Local energies for the transverse-field Ising model on a strip of three triangles

The bonds ⟨ij⟩ are 1–2, 1–3, 2–3, 2–4, 3–4, 3–5, 4–5. With Pauli matrices, H = Σ J ZᵢZⱼ − Σ h Xᵢ. Enclose the lowest eigenvalue E₀ for
  (a) J = 2; h = 3
  (b) J = −1; h = 2

Bounds are rounded outwards (lower ones down, upper ones up). Percentages come from the rounded numbers as printed.

(a) No off-diagonal element is positive, so by Perron–Frobenius some ground state is nonnegative and has every symmetry. Up to the site permutation (1 5)(2 4), and flipping all spins, the amplitudes (with their weights) are ψ₁ on ↑↑↑↑↑ (2), ψ₂ on ↓↑↑↑↑ (4), ψ₃ on ↑↓↑↑↑ (4), ψ₄ on ↑↑↓↑↑ (2), ψ₅ on ↓↓↑↑↑ (4), ψ₆ on ↓↑↓↑↑ (4), ψ₇ on ↓↑↑↓↑ (4), ψ₈ on ↓↑↑↑↓ (2), ψ₉ on ↑↓↓↑↑ (4), ψ₁₀ on ↑↓↑↓↑ (2). The weight w counts the configurations that share an amplitude. H is symmetric for the squared norm Σ wψ², and ⟨H⟩ = Σ wψ(Hψ)/Σ wψ². On the amplitudes, H acts as
  (Hψ)₁ = 14ψ₁ − 6ψ₂ − 6ψ₃ − 3ψ₄
  (Hψ)₂ = −3ψ₁ + 6ψ₂ − 3ψ₅ − 3ψ₆ − 3ψ₇ − 3ψ₈
  (Hψ)₃ = −3ψ₁ + 2ψ₃ − 3ψ₅ − 3ψ₇ − 3ψ₉ − 3ψ₁₀
  (Hψ)₄ = −3ψ₁ − 2ψ₄ − 6ψ₆ − 6ψ₉
  (Hψ)₅ = −3ψ₂ − 3ψ₃ − ψ₅ − 3ψ₆ − 3ψ₉
  (Hψ)₆ = −3ψ₂ − 3ψ₄ − 3ψ₅ − 2ψ₆ − 3ψ₇ − 3ψ₁₀
  (Hψ)₇ = −3ψ₂ − 3ψ₃ − 3ψ₆ − 9ψ₇ − 3ψ₉
  (Hψ)₈ = −6ψ₂ − 2ψ₈ − 6ψ₉ − 3ψ₁₀
  (Hψ)₉ = −3ψ₃ − 3ψ₄ − 3ψ₅ − 3ψ₇ − 3ψ₈ − 6ψ₉
  (Hψ)₁₀ = −6ψ₃ − 6ψ₆ − 3ψ₈ − 2ψ₁₀
The row sums are −1, −9, −13, −17, −13, −17, −21, −17, −21, −17, so E₀ ≥ −21 (Gershgorin).

For any positive ψ, the lowest level is a weighted average of the entry-by-entry ratios Hψ/ψ, as the overlap of ψ with that nonnegative ground state shows. So the least ratio is a lower bound (Barta), while ⟨H⟩ is an upper bound. ψ = (2, 2, 3, 3, 3, 3, 4, 3, 4, 3) gives Hψ = (−11, −33, −42, −54, −39, −51, −72, −51, −72, −51), with ratios −5.5, −16.5, −14, −18, −13, −17, −18, −17, −18, −17. The least gives E₀ ≥ −18, and ⟨H⟩ = (−44 − 264 − 504 − 324 − 468 − 612 − 1152 − 306 − 1152 − 306)/(8 + 16 + 36 + 18 + 36 + 36 + 64 + 18 + 64 + 18) = −2566/157 ≤ −16.3439.

ψ = (5, 8, 10, 13, 9, 12, 18, 13, 18, 12) gives Hψ = (−77, −123, −166, −221, −153, −204, −306, −218, −297, −195), with ratios of about −15.4, −15.375, −16.6, −17, −17, −17, −17, −16.77, −16.5, −16.25. The least gives E₀ ≥ −17, and ⟨H⟩ = (−770 − 3936 − 6640 − 5746 − 5508 − 9792 − 22032 − 5668 − 21384 − 4680)/(50 + 256 + 400 + 338 + 324 + 576 + 1296 + 338 + 1296 + 288) ≤ −16.6904.

Hence −17 ≤ E₀ ≤ −16.6904, a gap of 2.9% of the trial energy's depth below the best unsymmetrized configuration (at −6). Numerically (uncertified) E₀ ≈ −16.6994, so the lower bound has 97% of the slack.

(b) Now
  (Hψ)₁ = −7ψ₁ − 4ψ₂ − 4ψ₃ − 2ψ₄
  (Hψ)₂ = −2ψ₁ − 3ψ₂ − 2ψ₅ − 2ψ₆ − 2ψ₇ − 2ψ₈
  (Hψ)₃ = −2ψ₁ − ψ₃ − 2ψ₅ − 2ψ₇ − 2ψ₉ − 2ψ₁₀
  (Hψ)₄ = −2ψ₁ + ψ₄ − 4ψ₆ − 4ψ₉
  (Hψ)₅ = −2ψ₂ − 2ψ₃ − 3ψ₅ − 2ψ₆ − 2ψ₉
  (Hψ)₆ = −2ψ₂ − 2ψ₄ − 2ψ₅ + ψ₆ − 2ψ₇ − 2ψ₁₀
  (Hψ)₇ = −2ψ₂ − 2ψ₃ − 2ψ₆ + ψ₇ − 2ψ₉
  (Hψ)₈ = −4ψ₂ + ψ₈ − 4ψ₉ − 2ψ₁₀
  (Hψ)₉ = −2ψ₃ − 2ψ₄ − 2ψ₅ − 2ψ₇ − 2ψ₈ + 3ψ₉
  (Hψ)₁₀ = −4ψ₃ − 4ψ₆ − 2ψ₈ + ψ₁₀
The row sums are −17, −13, −11, −9, −11, −9, −7, −9, −7, −9, so E₀ ≥ −17.

ψ = (5, 3, 3, 2, 3, 2, 2, 2, 2, 2) gives Hψ = (−63, −37, −31, −24, −29, −22, −18, −22, −18, −22), with ratios of about −12.6, −12.33, −10.33, −12, −9.67, −11, −9, −11, −9, −11. The least gives E₀ ≥ −63/5 = −12.6, and ⟨H⟩ = (−630 − 444 − 372 − 96 − 348 − 176 − 144 − 88 − 144 − 88)/(50 + 36 + 36 + 8 + 36 + 16 + 16 + 8 + 16 + 8) = −11.

ψ = (17, 9, 7, 6, 6, 5, 4, 5, 4, 5) gives Hψ = (−195, −101, −79, −64, −68, −55, −46, −57, −44, −53), with ratios of about −11.47, −11.22, −11.29, −10.67, −11.33, −11, −11.5, −11.4, −11, −10.6. The least gives E₀ ≥ −23/2 = −11.5, and ⟨H⟩ = (−6630 − 3636 − 2212 − 768 − 1632 − 1100 − 736 − 570 − 704 − 530)/(578 + 324 + 196 + 72 + 144 + 100 + 64 + 50 + 64 + 50) = −9259/821 ≤ −11.2777.

Hence −11.5 ≤ E₀ ≤ −11.2777, a gap of 5.2% of the trial energy's depth below the best unsymmetrized configuration (at −7). Numerically E₀ ≈ −11.2841, so the lower bound has 97% of the slack.